Stark shift of methylenecyclobutane at 8 kV/cm

Treat methylenecyclobutane (SMILES C=C1CCC1), in one puckered conformation, as a rigid rotor with principal axes a, b and c, ignoring nuclear spin and any torsion or inversion (whose tunnelling can average away a component of a real dipole). Its calculated dipole (B3LYP/def2-SVPD) is 0.56 D along the a axis and 0.03 D along the c axis. With no angular momentum about the field, a state is a function of the field's direction n = (x, y, z) in the frame (a, b, c). In GHz, with its rounded rotational constants, a coupling of 0.5034 per D·kV/cm and L = −i n×∇ on the unit sphere,

H = 10.4 L_x² + 4.57 L_y² + 3.43 L_z² − 2.26x − 0.12z.

Bound its lowest eigenvalue E, and how well 8 kV/cm orients the dipole. All claims are about this model, not about experiment.

Bounds, including derived ones and any figure marked "at least", are rounded outwards (lower ones down, upper ones up), and the field term's minimum is rounded down. Gaps and percentages come from the printed bounds.

The field term alone gives E ≥ −2.26319. To use the kinetic energy, take Barta's bound E ≥ min Hψ/ψ with ψ = exp(k·n). The linear part of this local energy is (8k_x − 2.26)x + (14.97k_z − 0.12)z, when k_y = 0, and the rest is −10.4(n×k)_x² − 4.57(n×k)_y² − 3.43(n×k)_z². Cancelling the linear part, with k ≈ (0.282, 0, 0.00802), proves E ≥ −0.366. The better choice k = (0.26, 0, 0.0077) has

Hψ/ψ ≈ −0.18x − 0.0047z − 0.0003x² + 0.0183xz − 0.2325y² − 0.3089z².

Add 0.31(x² + y² + z² − 1), which is zero, and complete the squares:

0.3097(x + 0.02954z − 0.2906)² + 0.07752y² + 0.0007977(z + 0.3673)² − 0.3363.

Done in exact fractions, this gives E ≥ −0.337.

From above, k = (0.277, 0, 0.008) has |⟨n⟩| = coth 2|k| − 1/(2|k|) = 0.1810678, with |k| = 0.2771155, and energy (0.1810678/0.2771155)(4·0.277² + 7.485·0.008² − 2.26·0.277 − 0.12·0.008). Hence E ≤ −0.20881.

For a convergent ladder, keep the spherical harmonics up to J, and within the rest replace the field term by its minimum, about −2.26319. That lowers H and leaves only shell J + 1 coupled; higher shells lie above 3.43(J + 2)(J + 3) − 2.26319. At J = 0 the coupled levels solve E = −2.26²/[3(5.737 − E)] − 0.12²/[3(12.707 − E)], the rest of shell 1 lies at 11.567, and the bound is the least of all these.

J | lower | Ritz (upper) | gap/|E| | time
0 | −0.29 | 0 | 139% | 4 ms
1 | −0.2093 | −0.2077 | 0.76% | 4 ms
2 | −0.2091518 | −0.2091500 | 0.00086% | 5 ms
3 | −0.20915164 | −0.20915163 | 4.8×10⁻⁶% | 5 ms

So the exponentials miss E by 61% from below and 0.16% from above, and the ladder passes them at J = 0 and J = 2. Second-order perturbation theory, −(2.26²/8 + 0.12²/14.97)/3 = −0.21314, is too low by at least 0.0039. Harmonic libration about the field, with quanta 3.951 and 4.548, gives half their sum less 2.26319, or 1.9863, too high by at least 2.1. Taken alone, the dipole along a gives [−0.20885, −0.20884] and the dipole along c gives [−0.00032064, −0.00032063]; their sum is too low by at least 8.9×10⁻⁶.

E is concave in the field, and its slope against the relative field is −√(2.26² + 0.12²)⟨cos⟩, for the angle between dipole and field. At 7.92 and 8.08 kV/cm it is at least −0.205065 and −0.213278, against at most −0.209151 midway. So (−0.205065 + 0.209151)/0.01 ≤ √(2.26² + 0.12²)⟨cos⟩ ≤ (−0.209151 + 0.213278)/0.01, and for methylenecyclobutane ⟨cos⟩ lies in [0.1805, 0.1824]. The last Ritz state has ⟨n⟩ = (0.181, 0, 0.005), uncertified, for a dipole along (0.999, 0, 0.053). The next eigenvalue of this H, 8 above E without a field, lies in [8.122976, 8.122977] by the last row's matrices, which is 8.33212 to 8.33213 above it.

Gaps and ratios use the printed bounds unless stated. Intermediate decimals and uncertified values are each rounded from full precision, but the libration estimate uses the printed ones. The comparisons with E use the table's best bounds, which are tighter than the worked exponentials'.